Three electrons on a sphere

Three electrons move on a continuous sphere of radius R = 2 bohr. In units of R and ħ²/mR², and with angular momenta l, H = Σ½lᵢ² + ΣV over three pairs, with V = 2/r along the chord r. E is the lowest level of symmetry ²P°.

Bounds are rounded outwards (lower ones down, upper ones up). Gaps come from the printed numbers.

Shells l = 0, 1, 2, 3, … have energies 0, 1, 3, 6, … This symmetry first occurs in the configuration s²p, and has 1, 1, 2, 3, 1, 2, 3, … multiplets at kinetic energies 1, 3, 4, 7, 8, 9, 12, … So r ≤ 2 gives E ≥ 1 + 3 × 1 = 4.

In Legendre polynomials 1/r = ΣPₖ and r = 4/3 − (4/5)P₁ − (4/21)P₂ − … By exchange symmetry and angular momentum J, that state and the first of some other symmetries have these numbers of pairs.
pair | J | ⟨1/r⟩ = ⟨P₀⟩ + ⟨P₁⟩ + … | ⟨r⟩ | ²P° | ⁴Pᵉ | ²Pᵉ | ²Sᵉ
s², symmetric | 0 | 1 | 4/3 | 1 | 0 | 0 | 0
sp, antisymmetric | 1 | 1 − 1/3 = 2/3 | 8/5 | 3/2 | 2 | 1/2 | 3/2
sp, symmetric | 1 | 1 + 1/3 = 4/3 | 16/15 | 1/2 | 0 | 3/2 | 1/2
p², antisymmetric | 1 | 1 + 0 − 1/5 = 4/5 | 48/35 | 0 | 1 | 1 | 0
p², symmetric | 0 | 1 + 0 + 2/5 = 7/5 | 44/35 | 0 | 0 | 0 | 1
For ²P°, first order is 1 + 2 × (1.0000 + 1.0000 + 0.6667), so E ≤ 6.334. Bazley's V ≥ Π(ΠV⁻¹Π)⁻¹Π, with Π projecting on this configuration, puts 1/⟨r⟩ for ⟨1/r⟩, giving 1 + 2 × (0.7500 + 0.9375 + 0.4688) ≈ 5.313, but the untouched levels start at 3, so only that much is proved.

Projecting V + c on all products under a kinetic cut leaves the others above cut − 3c. For example 1/(V + 13.1) ≈ 0.0670 − 0.00694P₁ − 0.00554P₂ − 0.00458P₃ − … Against Rayleigh–Ritz there, relative to the Coulomb shift 4.64:
cut | multiplets | c | lower | upper | gap | time
4 | 2 | 0 | 4.000 | 6.034 | 44% | 10 ms
9 | 8 | 1.1 | 5.582 | 5.680 | 2.1% | 50 ms
16 | 18 | 3.4 | 5.610 | 5.653 | 0.93% | 0.14 s
27 | 38 | 7.1 | 5.622 | 5.644 | 0.47% | 0.51 s
45 | 82 | 13.1 | 5.627 | 5.641 | 0.30% | 8.1 s (with set-up for all rows)
At the last cut c = 0 would give 5.617. Altogether 5.627 ≤ E ≤ 5.641. In the trial state's main configurations, the projected (and trial) state has weight 0.878 (0.871) in s²p, 0.064 (0.067) in p³, 0.048 (0.051) in spd, 0.007 (0.007) in pd² and 0.002 (0.002) in sdf, and its pairs average P₁ ≈ −0.248 (−0.250), P₂ ≈ −0.038 (−0.040) and P₃ ≈ 0.004 (0.004).

The same method encloses those other symmetries' lowest levels.
symmetry | first in | first order | lowest level | against E
⁴Pᵉ | sp² | 2 + 2 × (1.3333 + 0.8000) ≈ 6.267 | [6.15956, 6.16042] | 0.51856 to 0.53342 above
²Pᵉ | sp² | 2 + 2 × (0.3333 + 2.0000 + 0.8000) ≈ 8.267 | [7.299, 7.335] | 1.658 to 1.708 above
²Sᵉ | sp² | 2 + 2 × (1.0000 + 0.6667 + 1.4000) ≈ 8.133 | [7.274, 7.336] | 1.633 to 1.709 above